Extended Bose–Hubbard model on the rhombic chain at filling 1

Each site of the infinite rhombic chain (each hub A is linked to the next through two B sites in parallel) holds any number of bosons, n = b†b. An A site (1/3 of all) has 4 neighbours, and a B site has 2 neighbours.
H = −Σ_⟨ij⟩ K_ij + ½ Σ_⟨ij⟩ n_i n_j + Σ u_i, with K_ij = b_i†b_j + h.c. and u = 3n(n − 1).
Bound e, the lowest energy per site at mean density ⟨n⟩ = 1.

Bounds and percentage ranges are rounded outwards (lower ends down, upper ends up). Gaps and other percentages come from the printed numbers.

Anderson's bound writes H as a sum of overlapping cluster Hamiltonians h, each at least its lowest level. A chemical potential handles the density: replacing u by v = u − 3n shifts e by −3. Each h conserves N = Σ n, so small N can be diagonalized (levels at or near the minimum are rounded down, to certified floors). For the tail of large N, h is bounded by a sum of one-site floors, since ±K_ij ≤ n_i + n_j, and n_i n_j ≥ 0.
A bond, from A to B, has h = −K₁₂ + ½n₁n₂ + ¼v₁ + ½v₂. On |0, 2⟩, |1, 1⟩, |2, 0⟩ it is [0, −√2, 0; −√2, −7/4, −√2; 0, −√2, 0]. For N = 0…4 the lowest levels are 0, −2.193, −3.0581, −2.692, −1.123. For whole n the floor is 0.75n² − 2.5n ≥ 2n − 6.75 on A and 1.5n² − 4n ≥ 2n − 6 on B, so h ≥ 2N − 12.75, which is at least −2.75 from N = 5 on. So e ≥ 3 + 4/3 × (−3.0581) ≥ −1.078.

For the star of bonds around an A site, let h be u − 2.29n at the centre, plus the mean of 2u − 4.58n − 4K + 2n n_centre over its 4 neighbours. For N = 0…10 the lowest levels are 0, −3.798, −5.956, −7.45, −8.388, −8.6734, −8.048, −6.648, −4.571, −1.802, 1.751. For whole n the floor is 3n² − 9.29n ≥ 3.9n − 14.38 on the centre and 1.5n² − 3.645n ≥ 3.9n − 9.135 on each of 4 tips, so h ≥ 3.9N − 50.92, which is at least −8.02 from N = 11 on. The stars add up to H with u replaced by u − 2.29n, so e ≥ 2.29 + 1/3 × (−8.6734) ≥ −0.602.

Trial states bound e from above. The best Gutzwiller product of one-site states that was found has probabilities P(0), P(1), … ≈ 0.215, 0.581, 0.188, 0.016, <0.001, … with |⟨b⟩| = 0.92 on A, and 0.159, 0.690, 0.145, 0.006, <0.001, … with |⟨b⟩| = 0.83 on B. From its unrounded amplitudes, on-site energy 1.1231, neighbours' interaction 0.6684 and hopping −2.0339 give e ≤ −0.242. Products of clusters of 2 and 1 sites, holding 1/4 of the bonds, give −0.278. Matrix-product states of bond dimension 2, 4, 8 and 12 give −0.383, −0.432, −0.443 and −0.445.

In the table, a cluster's bonds first have equal weights within a class, each with its share of its ends. Then each u, n, K_ij and n_i n_j gets its own weight. The chemical potential is optimized for every entry. Sectors up to the listed N (lower for a row's smaller clusters) are certified one by one, on symmetric states, which hold the lowest level by Perron–Frobenius. A double star is a bond and every bond that touches it. 'With all neighbours' adds every adjacent site, and all bonds among them. A ball of radius 2 has the sites within two steps of one, and their bonds. An asterisk means that the tail's floor is reached, so a higher N could do better. Gaps from the reweighted bounds to −0.445 are relative to T = 2.11, the size of the hopping energy in the matrix-product state.
clusters | sites | N ≤ | states in the largest sector | e ≥ (equal) | e ≥ (reweighted) | gap | seconds
bonds | 2 | 24 | 25 | −1.078 | −1.078 | 30% | 0.08
4-rings | 4 | 10 | 91 | −0.656 | −0.656 | 10% | 0.09
stars | 5, 3 | 13 | 194 | −0.651 | −0.602 | 7.4% | 0.3
double stars | 6 | 23 | 21436 | −0.578 | −0.537* | 4.4% | 11
bonds with all neighbours | 6 | 18 | 10516 | −0.565 | −0.536 | 4.3% | 4
4-rings with all neighbours | 8 | 19 | 62701 | −0.522 | −0.503* | 2.7% | 21
balls of radius 2 | 7, 8 | 19 | 62701 | −0.534 | −0.503* | 2.7% | 17

For the 4-rings with all neighbours, leaving the weights of n, of u or of the bonds unoptimized gives −0.505, −0.517 or −0.520. With all weights free, also making equivalent sites agree on every P(n) up to n = 4 gives −0.502. Thus −0.502 ≤ e ≤ −0.445, and the Gutzwiller bound is too high by 9.6% to 13% of T.

With the hopping scaled by s, using reweighted stars:
s | e ≥ | Gutzwiller e ≤ | its largest |⟨b⟩|
1/4 | 0.590 | 0.667 | 0
1/2 | 0.327 | 0.581 | 0.69
3/4 | −0.093 | 0.229 | 0.85
5/4 | −1.162 | −0.777 | 0.97
3/2 | −1.759 | −1.353 | 1.00
2 | −3.021 | −2.576 | 1.04
As e is concave in s, the true hopping energy at s = 1 is at least (−3.021 + 0.445)/1 = −2.576 and at most (−0.445 − 0.327)/0.5 = −1.544.